Stability against breakup of charges (−1, +2, −3, +2) of masses (10, 5, 1.5, 1)

Four point charges move in continuous three-dimensional space, with H = Σ pᵢ²/2mᵢ + Σᵢ<ⱼ qᵢqⱼ/rᵢⱼ and ħ = 1. Particles 1 to 4 have charges −1, +2, −3, +2 and masses 10, 5, 1.5, 1. E is the bottom of the spectrum, at zero total momentum. Labels such as 12 name groups of particles. Is there a bound state, and by how much?

All bounds are rounded outwards (lower ones down, upper ones up). Percentages come from the printed numbers and, except the first trial function's, are rounded down.

By the HVZ theorem the continuum starts at the lowest breakup into two fragments. A trial energy proves binding only against lower bounds on those. A fragment with no attraction counts as 0, and a pair with attraction −g/r and ν = 1/mᵢ + 1/mⱼ has −g²/(2ν). Triples are bounded below by a verified local energy (Barta) or by their pairs. Upper bounds come from Gaussians or from their own breakups. Rounded outwards:
12: g = 2, ν = 0.3, energy [−6.6667, −6.6666]
14: g = 2, ν = 1.1, energy [−1.8182, −1.8181]
23: g = 6, ν = 13/15, energy [−20.7693, −20.7692]
34: g = 6, ν = 5/3, energy −10.8
123: [−20.8000, −20.7692], not shown to be below its pair 23
124: [−6.6778, −6.6666], not shown to be below its pair 12
134: [−10.8121, −10.8000], not shown to be below its pair 34
234: [−22.7773, −22.7258], at least 9.4% below its pair 23

The breakups are:
fragments | their charges | energy
234 + 1 | +1, −1 | [−22.7773, −22.7258]
14 + 23 | +1, −1 | [−22.5875, −22.5873]
123 + 4 | −2, +2 | [−20.8000, −20.7692]
12 + 34 | +1, −1 | [−17.4667, −17.4666]
134 + 2 | −2, +2 | [−10.8121, −10.8000]
124 + 3 | +3, −3 | [−6.6778, −6.6666]
13 + 24 | −4, +4 | 0
The lowest is 234 + 1. If the lowest breakup has oppositely charged fragments, their 1/r tail binds them. Here every breakup is of that type. So the system is bound whatever a trial function gives.

A first trial function is exp(−Σ aᵢⱼrᵢⱼ²), with a₁₂ = 0.41, a₁₄ = 0.95, a₂₃ = 13, a₃₄ = 0.28 and the rest zero. Its kinetic energy is (3/2)Σaν ≈ (3/2)(0.41 × 0.3 + 0.95 × 1.1 + 13 × 13/15 + 0.28 × 5/3) ≈ 19.35. Each ⟨1/r⟩ is √(8/(πΩ)), where Ω is the pair's resistance in a network of conductances aᵢⱼ: Ω₁₂ = 1.606, Ω₁₃ = 1.629, Ω₁₄ = 0.8974, Ω₂₃ = 0.07609, Ω₂₄ = 1.784, Ω₃₄ = 1.785. The potential energy is −2 × 1.259 + 3 × 1.250 − 2 × 1.685 − 6 × 5.785 + 4 × 1.195 − 6 × 1.194 ≈ −39.23. The total, about −19.88, is 13% short of −22.7773.

Sums of such Gaussians, with every aᵢⱼ locally optimized as a random search adds terms, under a growing cap on their widths, give in ball arithmetic the upper bounds U. Margins are relative, and rounded down.
Gaussians | U | margin below −22.7773 | below −22.7258 (no proof) | seconds
1 | −19.92 | −12.6% | −12.4% | 0.02
3 | −22.94 | 0.714% | 0.942% | 0.09
8 | −23.60 | 3.61% | 3.84% | 0.3
20 | −23.9331 | 5.07% | 5.31% | 0.9
60 | −24.0332 | 5.51% | 5.75% | 2.5
200 | −24.0433 | 5.55% | 5.79% | 11

U first passes −22.7773 with three Gaussians. The system is bound, by at least 1.26. A separate splitting of H into triples gives E ≥ −25.395, so the binding energy is at most 2.67.

In the last trial state (⟨1/r⟩ is rounded so as to raise the energy, and ⟨r⟩ is uncertified):
pairs | qᵢqⱼ | ⟨1/r⟩ | ⟨r⟩ | ⟨r⟩ of the pair alone
12 | −2 | 2.1486 | 0.708 | 0.225
13 | +3 | 1.7852 | 0.742 | –
14 | −2 | 2.0101 | 0.717 | 0.825
23 | −6 | 6.6115 | 0.232 | 0.217
24 | +4 | 1.9383 | 0.708 | –
34 | −6 | 2.2013 | 0.694 | 0.417